A spin-1 Coulomb problem with Rashba coupling

In effective atomic units, H = ½p² + 3(S_xp_y − S_yp_x) − 1/r, with spin-1 matrices S. Enclose E, the lowest level with J_z = L_z + S_z = 0, in the 2D continuum.

Bounds are rounded outwards (lower ones down, upper ones up), and each ε up to which W ≥ 0 is proved is rounded down. Gaps and percentages come from the printed numbers.

Without the attraction, H₀ has the lowest band ½p² − √((3p_y)² + (3p_x)²). Its minimum is at |p| = 3, where the energy is E₀ = −3²/2 = −4.5.

Absorbing the coupling into a matrix gauge field costs at most (9 + 9)/2, so the diamagnetic inequality gives E ≥ −2 − 9 = −11. Giving 0.195p² to the attraction puts its lowest level in this sector, n = 1/2, at −2/0.39. Then the band of H₀ − 0.195p² starts at −3²/1.22 = −450/61. Together, E ≥ −12.506. From above, the trial function e^(−λr) with n, m, spin = 1/2, 0, 0 has ⟨H⟩ = 0.5λ² − 2λ, and λ = 2 gives E ≤ −2.

To prove E ≥ ε, show that H − ε has no negative eigenvalue. For a share t of the kinetic energy, write H − ε = [t(p² + λ²)/2 − 1/r] + W. The bracket is diagonal in the Sturmians, which are Coulomb functions with the common exponent λ and ⟨1/r⟩ = 1. Its entries are tλn − 1, with n = radial nodes + |m| + ½, so only the first few are negative. If W ≥ 0, then W ≥ WP(PWP)⁻¹PW for any projector P (Aronszajn), and with P on a few Sturmians that leaves a finite matrix. For one function φ, with w = ⟨s, Wφ⟩ on each Sturmian s, the determinant changes sign, so that one negative eigenvalue is lifted, if ⟨φ, Wφ⟩ + Σw²/(tλn − 1) < 0. Sturmians left out of a table have w = 0.

Take t = 0.29, λ = 4.5 and ε = −9.3. Then the band of H₀ − 0.145p² starts at −3²/1.42 = −450/71. That is at least ε + tλ²/2 = −6.36375, so W ≥ 0. For the single Sturmian φ with n, m, spin = 1/2, 0, 0,
  Wφ = [1.5975/r − 0.825 + 3(S_xp_y − S_yp_x)]φ.
The table has each operator's element between s and φ at λ = 1. By scaling, w is their sum with the weights −0.825/4.5 ≈ −0.18333 and 3, plus 1.5975 for s = φ.
s (n, m, spin) | overlap | S_xp_y − S_yp_x | w | tλn − 1 | w²/(tλn − 1)
1/2, 0, 0 | 1/2 | 0 | 1.506 | −0.3475 | −6.527
3/2, 0, 0 | −1/2 | 0 | 0.09167 | 0.9575 | 0.0088
3/2, 1, −1 | 0 | 1/2 | 1.500 | 0.9575 | 2.350
3/2, −1, +1 | 0 | −1/2 | −1.500 | 0.9575 | 2.350
The last column and ⟨φ, Wφ⟩ = 1.506 add up to −0.31 < 0. That lifts the bracket's only negative entry, so E ≥ −9.3.

A mixture φ = Σ c·s does better, at t = 0.26, λ = 4 and ε = −8.4. Then the band of H₀ − 0.13p² starts at −3²/1.48 = −225/37. That covers ε + tλ²/2 = −6.32. With ⟨X⟩ for ⟨s, Xφ⟩ at λ = 4,
  w = ⟨s, Wφ⟩ = 2.96·n·c + 0.4⟨1⟩ + 3⟨S_xp_y − S_yp_x⟩.
s (n, m, spin) | c | ⟨1⟩ | ⟨S_xp_y − S_yp_x⟩ | w | tλn − 1 | w²/(tλn − 1)
1/2, 0, 0 | 20 | 2.5000 | −6.0000 | 12.600 | −0.48 | −330.75
3/2, 0, 0 | 0 | −2.2500 | 0 | −0.90000 | 0.56 | 1.45
3/2, 1, −1 | −6 | −2.2500 | 10.500 | 3.9600 | 0.56 | 28.003
3/2, −1, +1 | 6 | 2.2500 | −10.500 | −3.9600 | 0.56 | 28.003
5/2, 0, 0 | −1 | −0.62500 | 6.0000 | 10.350 | 1.6 | 66.952
5/2, 1, −1 | 0 | 1.29904 | 0 | 0.51962 | 1.6 | 0.169
5/2, −1, +1 | 0 | −1.29904 | 0 | −0.51962 | 1.6 | 0.169
7/2, 0, 0 | 0 | 0.37500 | 0 | 0.15000 | 2.64 | 0.00852
7/2, 1, −1 | 0 | 0 | −1.22474 | −3.6742 | 2.64 | 5.1135
7/2, −1, +1 | 0 | 0 | 1.22474 | 3.6742 | 2.64 | 5.1135
Here Σ cw = 194.1 and the last column sums to −195.8. Their total is negative, so E ≥ −8.4.

Now P takes all Sturmians with n ≤ N. The upper bound is Rayleigh–Ritz's in the same shells, with its own λ, and both are checked in interval arithmetic.
N | functions | λ | t | lower | upper | gap/binding | seconds, given λ
1/2 | 1 | 4.5 | 0.29 | −9.3 | −2.0 | 2.0 | 0.007
3/2 | 4 | 4 | 0.28 | −8.50 | −7.49 | 0.27 | 0.007
5/2 | 7 | 4 | 0.266 | −8.266 | −8.00 | 0.072 | 0.009
9/2 | 13 | 4 | 0.26 | −8.1918 | −8.1779 | 0.0038 | 0.008
13/2 | 19 | 4 | 0.26 | −8.18739 | −8.18672 | 1.8e-4 | 0.008
19/2 | 28 | 4 | 0.26 | −8.1871707 | −8.1871644 | 1.7e-6 | 0.008
27/2 | 40 | 4 | 0.26 | −8.187168487 | −8.187168474 | 3.5e-9 | 0.009
The binding energy obeys 3.687168474 ≤ E₀ − E ≤ 3.687168487, and relative gaps use its lower end. The earlier lower bounds fall short of the best upper one by 76% (diamagnetic inequality), 117% (shared kinetic energy), 30% (one-function projection) and 5.8% (mixture).

Perturbation theory from −2 adds −9 (|m| = 1) at second order. Its total, −11.00, is below the best lower bound by 76% of the binding energy.

At N = 13/2 and λ = 4, a small t leaves more Sturmians with tλn < 1, and a large t makes W ≥ 0 fail sooner:
t | 1/(tλ) | W ≥ 0 is proved up to ε = | lower
0.03 | 8.33 | −4.880 | none found
0.07 | 3.57 | −5.399 | −8.1928
0.1 | 2.50 | −5.800 | −8.1899
0.26 | 0.962 | −8.162 | −8.18739
0.52 | 0.481 | −13.535 | −13.54

The best Ritz function's moments (uncertified), with the first trial's in brackets, are ⟨1/r⟩ ≈ 5.49 (4.00), ⟨r⟩ ≈ 0.338 (0.500) and ⟨S_xp_y − S_yp_x⟩ ≈ −3.63 (0). The weights of abs(m) = 0 and 1 are 0.6045 and 0.3955.

Other levels, bounded the same way:
sector | level | lower | upper | level − E ≥ | ≤
J_z = 1 | 1 | −7.1165 | −7.1163 | 1.0706 | 1.0709
J_z = 2 | 1 | −5.5349 | −5.5348 | 2.6522 | 2.6524

The sector's lowest level of H + g(S_xp_y − S_yp_x) is concave in g, and its slope is the mean ⟨S_xp_y − S_yp_x⟩. So the chords between lower bounds at ±g and E ≤ −8.187168474 enclose that mean.
g | lower at g | lower at −g | mean ≥ | ≤
0.9 | −11.837700352 | −5.310492627 | −4.06 | −3.19
0.09 | −8.517460924 | −7.864602762 | −3.670 | −3.584
0.009 | −8.219850077 | −8.154564163 | −3.6313 | −3.6227